The magnetization curve of a spin-½ Heisenberg strip with four sites, one square and one pentagon per cell

Each cell n ∈ ℤ has spins aₙ, bₙ, cₙ and dₙ of length ½ (ħ = 1), and

H = H₀ − h Sᶻ_total, with H₀ = Σₙ [aₙ·bₙ + bₙ·cₙ + aₙ·dₙ + dₙ·cₙ₊₁ + bₙ·bₙ₊₁ + cₙ·aₙ₊₁].

Bound M, the ground state's Sᶻ per cell, for h ≥ 0.

Bounds on energies, M and h are rounded outwards (lower ones down, upper ones up). Widths come from the printed bounds.

Let e(h) be the ground-state energy per cell. At h = 2.1, the translates of

K = a₂·b₂ + 0.5 b₁·c₁ + 0.5 b₂·c₂ + a₂·d₂ + d₁·c₂ + b₁·b₂ + c₁·a₂ − 2.1 aᶻ₂ − 0.8 bᶻ₁ − 1.3 bᶻ₂ − cᶻ₁ − 1.1 cᶻ₂ − 1.2 dᶻ₁ − 0.9 dᶻ₂

add up to H. The lowest sectors of K begin at −3.293 for total Sᶻ = ½ (35 states), −3.4721 for 3/2 (21), −3.451 for 5/2 (7) and −2.7 for 7/2 (1). So e(2.1) ≥ −3.473.

Below, L ≤ e comes in the same way from clusters of up to ten spins, with the best added operator that cancels between translates. These are separate certificates, which are not printed, and L(2.1) = −3.22 improves on the bound from K. A matrix-product state with ⟨H₀⟩ ≤ ε and magnetization m (both rounded safely) gives e ≤ U = ε − hm, rounded up. Reversing all spins shows that M ≥ 0 for h > 0. A ground state at h is a trial state at h′, so (h′ − h)M ≤ U(h) − L(h′), and the best h′ on each side gives the last column. A cluster certificate proves M = 2 for h > 3.367.

h | ε | m | U | L | proved M
0 | −1.9675 | 0 | −1.9675 | −2.158 | within ±0.44
0.3 | −1.9349 | 0.2093 | −1.9976 | −2.18 | 0 to 0.56
0.6 | −1.8599 | 0.3958 | −2.0973 | −2.245 | 0 to 0.63
0.9 | −1.7805 | 0.5 | −2.2305 | −2.356 | 0.08 to 0.72
1.2 | −1.6613 | 0.6049 | −2.3871 | −2.494 | 0.23 to 0.86
1.5 | −1.4565 | 0.7559 | −2.5903 | −2.662 | 0.39 to 1.03
1.8 | −1.0582 | 1 | −2.8582 | −2.899 | 0.65 to 1.21
2.1 | −0.5122 | 1.2728 | −3.185 | −3.22 | 0.95 to 1.53
2.4 | −0.0346 | 1.4866 | −3.6024 | −3.643 | 1.27 to 1.69
2.7 | 0.2851 | 1.6125 | −4.0686 | −4.132 | 1.41 to 1.76
3 | 0.5953 | 1.7212 | −4.5683 | −4.627 | 1.54 to 1.85
3.3 | 1.0915 | 1.8778 | −5.1052 | −5.123 | 1.62 to 1.99
3.6 | 1.5 | 2 | −5.7 | −5.7 | 2

The trial magnetization rises at every step of this grid until it saturates.

At h = 1.8, the rows 1.5 and 2.1 give (−2.662 + 2.8582)/0.3 ≤ M ≤ (−2.8582 + 3.22)/0.3. That interval depends on the cluster (a run of sites in the order a₁, b₁, c₁, d₁, a₂, …) as follows.

best of up to three clusters of each length, by the sum of both L | L(1.5) | L(2.1) | M(1.8) | width, as a part of saturation | time
a₁…c₂ | −2.882 | −3.334 | 0 to 1.59 | 80% | 0.2 s
a₁…d₂ | −2.835 | −3.334 | 0.07 to 1.59 | 76% | 0.3 s
b₁…b₃ | −2.771 | −3.233 | 0.29 to 1.25 | 48% | 1 s
first table (up to 10 spins) | −2.662 | −3.22 | 0.65 to 1.21 | 28% | 9 s

The rounded table can't prove an exactly flat plateau, but it limits how wide one can be. A state of magnetization M has ⟨H₀⟩ ≥ L + hM for every row of the first table. To be a ground state it must lie at or below every trial energy, which is possible only between the fields listed here for chosen values of M.

M | ⟨H₀⟩ ≥ | lowest h | highest h
0 | −2.158 | 0 | (−1.8599 + 2.158)/0.3958 ≤ 0.76
1 | −1.099 | (−1.099 + 1.4565)/(1 − 0.7559) ≥ 1.46 | (−0.5122 + 1.099)/(1.2728 − 1) ≤ 2.16